5 particles with the Coulomb repulsion 1/r in a periodic 2D cell

5 identical classical particles lie in a periodic cell of area 5, which is a 60° rhombus. They and their images interact by v(r) = 1/r, in a uniform neutralizing background. Enclose e₀, the least value of the energy per particle e.

Bounds, including those on the frustration, are rounded outwards (lower ones down, upper ones up). Gaps come from the printed bounds.

The edges are 2.403, 2.403, and the wave exp(2πik·x) with indices (n₁ n₂) has k² = q/4.33, where q = n₁² + n₂² − n₁n₂. Take Ewald's split v = s + w with s = erfc(√π r)/r, and let a hat denote the Fourier transform. Then e = b + ½ Σ s(r) + ½ Σ m ŵ(k). The first sum is over a particle's partners and images, averaged over particles, and the second over k ≠ 0, with m = |Σ exp(2πik·x)|²/25. The constant is b = [−ŝ(0) − w(0)]/2 = −2. Both sums are nonnegative, and a particle's own images give 2.14×10⁻⁹, so e₀ ≥ −2.0000.

A Bravais lattice fits if its reciprocal basis has integer indices with determinant ±5. The best found are:
basis | q | first three r (partners) | ½ Σ s | ½ Σ m ŵ | e, at most
(1 2) (3 1) | 3, 7 | 0.832 (2), 1.271 (4), 1.665 (2) | 0.0467 | 0.0467 | −1.9066
(1 0) (3 5) | 1, 19 | 0.481 (2), 0.961 (2), 1.442 (2) | 0.49204 | 0.49204 | −1.015
The best of 302 numerical descents is lower by 0.0240. Its fractional coordinates are about (0 0), (0.33 0.33), (0.43 0.67), (0.67 0.91), (0.91 0.43). A particle's nearest partners average 2.4 at 0.93 and 1.2 at 1.00, and its verified energy gives e₀ ≤ −1.9306.

Following Delsarte and Yudin, move a function g(x) = Σ g_k cos(2πk·x)/5 from the first sum to the second. Both stay nonnegative if g lies below s summed over images and g_k ≥ −ŵ(k), and the bound rises by [g₀ − g(0)]/2. Linear programs find g, and Taylor bounds on boxes prove the inequality. Gaps are relative to the 0.0694 between b and the upper bound. Unused waves have g_k = 0, so their ½ Σ m ŵ is dropped, which is listed for the best trial on the same scale. The relaxed (dual) optimum can give an unused wave an impossible m ≤ −0.002, and the first with k² < 5.5 is named.
q up to | waves | lower bound | gap | dropped | violated | seconds
1 | 6 | −1.9766 | 66% | 52% | m(2 1) = −0.12 | 0.1
4 | 18 | −1.9491 | 27% | 3.7% | – | 0.05
9 | 36 | −1.9472 | 24% | under 0.1% | m(4 3) = −0.086 | 0.1
13 | 54 | −1.9472 | 24% | under 0.1% | – | 0.06
21 | 84 | no gain | – | under 0.1% | – | 0.07
So −1.9472 ≤ e₀ ≤ −1.9306.

Some waves of the best certificate, with m averaged over those related by symmetry (uncertified; 0 means zero within the solvers' tolerance):
indices | number | q | k | ŵ | ŵ + g_k | m, relaxed | m, trial
(1 1) | 6 | 1 | 0.481 | 0.475 | 0.497 | 0 | 0.00056
(2 1) | 6 | 3 | 0.832 | 0.0444 | 0.0205 | 0 | 0.19
(2 2) | 6 | 4 | 0.961 | 0.0166 | 0 | 0.50 | 0.16
(3 2) | 12 | 7 | 1.271 | 0.00113 | 0 | 0.25 | 0.36
(3 3) | 6 | 9 | 1.442 | 0.000209 | 0 | 0.26 | 0.28
(4 2) | 6 | 12 | 1.665 | 1.81×10⁻⁵ | 0 | 0.11 | 0.048
(4 3) | 12 | 13 | 1.733 | 8.10×10⁻⁶ | 4.0×10⁻⁶ | 0 | 0.0033
(4 4) | 6 | 16 | 1.922 | 7.53×10⁻⁷ | 0 | 0.12 | 0.15
(5 3) | 12 | 19 | 2.095 | 7.23×10⁻⁸ | 0 | 0.42 | 0.27
Over all waves, and from unrounded values, the trial's ½ Σ (ŵ + g_k) m is 76% of the gap, with 71% from (2 1), and its pairs' s − g is the rest.

The infinite triangular crystal has e = −1.9605. This cell provably frustrates it, by between 0.013 and 0.030 per particle.